8 + 12 unequal charges on the sphere S² with the Coulomb repulsion 1/r

20 classical particles lie on the unit sphere in ℝ³: 8 of kind A with charge q = 1 and 12 of kind B with charge q = 10. A pair at chord distance r has the energy qq′ times 1/r. Enclose the lowest total energy E₀.

Bounds are rounded outwards (lower ones down, upper ones up). Unless stated otherwise, gaps come from the printed bounds.

With t = x·y = 1 − r²/2, two unit charges have f(t) = 1/(2 − 2t)^(1/2). The zonal polynomials of S² are P₁ = t, P₂ = (3t² − 1)/2, P₃ = (5t³ − 3t)/2, P₄ = (35t⁴ − 30t² + 3)/8, … By the addition theorem, Σ_ij z_i z_j P_k(t_ij) ≥ 0 for any weights z.

First take z = q. Then any h = Σ c_k P_k ≤ f with c₁, c₂, … ≥ 0 gives E₀ ≥ [16384c₀ − 1208h(1)]/2, as Σq = 128 and Σq² = 1208. That is the Delsarte–Yudin problem for M = 2048/151 ≈ 13.563 equal particles. If their low multipoles vanished, a particle's partners would have Σ t^j = M⟨t^j⟩ − 1, with the uniform average ⟨t^j⟩, that is −1, 3.521, −1, 1.7126, −1, 0.9376, … The best h of degree m touches f at the nodes t of their Gauss or Radau rule, with weights w, and proves 604 Σ w f. The table uses the unrounded t and w.
m | t (w) | f(t) | lower bound
1 | −0.080 (12.56) | 0.6805 | 5163
2 | −1 (3.07), 0.218 (9.49) | 0.5000, 0.7996 | 5512
3 | −0.629 (5.98), 0.419 (6.58) | 0.5541, 0.9280 | 5690.6
4 | −1 (1.24), −0.408 (5.92), 0.490 (5.41) | 0.5000, 0.5960, 0.9906 | 5738.8
5 | −0.871 (2.32), −0.296 (5.22), 0.510 (5.03) | 0.5169, 0.6211, 1.010 | 5747.8

A single h touches f at the same t for all pairs, whatever their charges. Instead give pairs of the kinds a and b their own h_ab = c_ab + Σ G_k[a, b] P_k ≤ f. If the matrices G_k are positive semidefinite, each multipole term T_k = ½ Σ_ij q_i q_j G_k[a_i, a_j] P_k(t_ij) is nonnegative, and E is a constant plus Σ_pairs qq′(f − h_ab) + Σ T_k. A certificate of degree 4, checked in interval arithmetic, is
h_AA = 0.83129 + 0.6792 P₁ + 0.4893 P₂ + 0.3547 P₃ + 0.2132 P₄
h_AB = 0.85125 + 0.6027 P₁ + 0.3789 P₂ + 0.2137 P₃ + 0.0862 P₄
h_BB = 0.83509 + 0.5349 P₁ + 0.2935 P₂ + 0.1288 P₃ + 0.035 P₄
The G_k pass an exact positivity test, with determinants 5.7×10⁻⁵, 4.4×10⁻⁵, 1.8×10⁻⁵, 3.2×10⁻⁵. The constant is qq′c_ab for each pair, less ½q² Σ_k G_k[a, a] for each particle:
E₀ ≥ 28 × 0.83129 + 960 × 0.85125 + 6600 × 0.83509 − 4 × 1.7364 − 600 × 0.9922 = 5749.80452.

Semidefinite programs give the best certificates. The middle columns are the dual optimum's nearest shell with at least 0.05 partners, as t (partners), and are uncertified.
degree | A around A | A around B | B around B | lower bound | seconds
1 | 0.058 (7) | −0.013 (8) | −0.09 (11) | 5165 | 0.05
2 | 0.411 (6.42) | 0.314 (5.92) | 0.202 (8.34) | 5514 | 0.1
4 | 0.781 (6.22) | 0.644 (2.78) | 0.458 (4.96) | 5749.9 | 0.1
5 | 0.862 (5.62) | 0.695 (2.11) | 0.472 (4.77) | 5766.09 | 0.1
7 | 0.9 (2.35) | 0.718 (2.31) | 0.467 (4.76) | 5768.92 | 0.2
12 | 0.519 (0.77) | 0.753 (2.3) | 0.467 (4.6) | 5772.90 | 0.4
20 | 0.471 (0.85) | 0.753 (2.3) | 0.467 (4.58) | 5772.95 | 0.8

The best of 800 numerical descents (point group C2) has its nearest pairs in these ranges (up to four in a row).
pairs | t (partners) | energy of all such pairs
A around A | 0.89 to 0.88 (1), 0.63 to 0.61 (0.75), 0.33 to 0.3 (1.5), −0.1 to −0.12 (0.75) | 25.314
A around B | 0.78 to 0.75 (2), 0.37 to 0.35 (0.67), 0.18 to 0.08 (0.83), 0.01 (0.5) | 821.277
B around B | 0.51 to 0.42 (4.33), 0.26 to 0.24 (0.67), −0.3 to −0.55 (4.5), −0.63 (0.5) | 4928.571
So 5772.95 ≤ E₀ ≤ 5775.17. Relative to the correlation energy (the 1813 saved over random positions), the gap is 1.5% with a single h of degree 5, and with matrices 34% at degree 1, 14% at 2, 1.4% at 4, 0.50% at 5, 0.34% at 7, 0.13% at 12 and 0.12% at 20.

From unrounded values, the last gap comes from f − h on BB pairs (22%), T₁₀ (15%), f − h on AA pairs (15%), T₆ (11%) and other terms, each no larger (37% in all). In the degree-20 certificate, the top eigenvectors of G₁, G₂, …, times the charges, weight a B 8.4, 6.96, 5.3, 3.53, 1.85, 0.4, −0.7, −1.4 times as much as an A, against the charge ratio 10.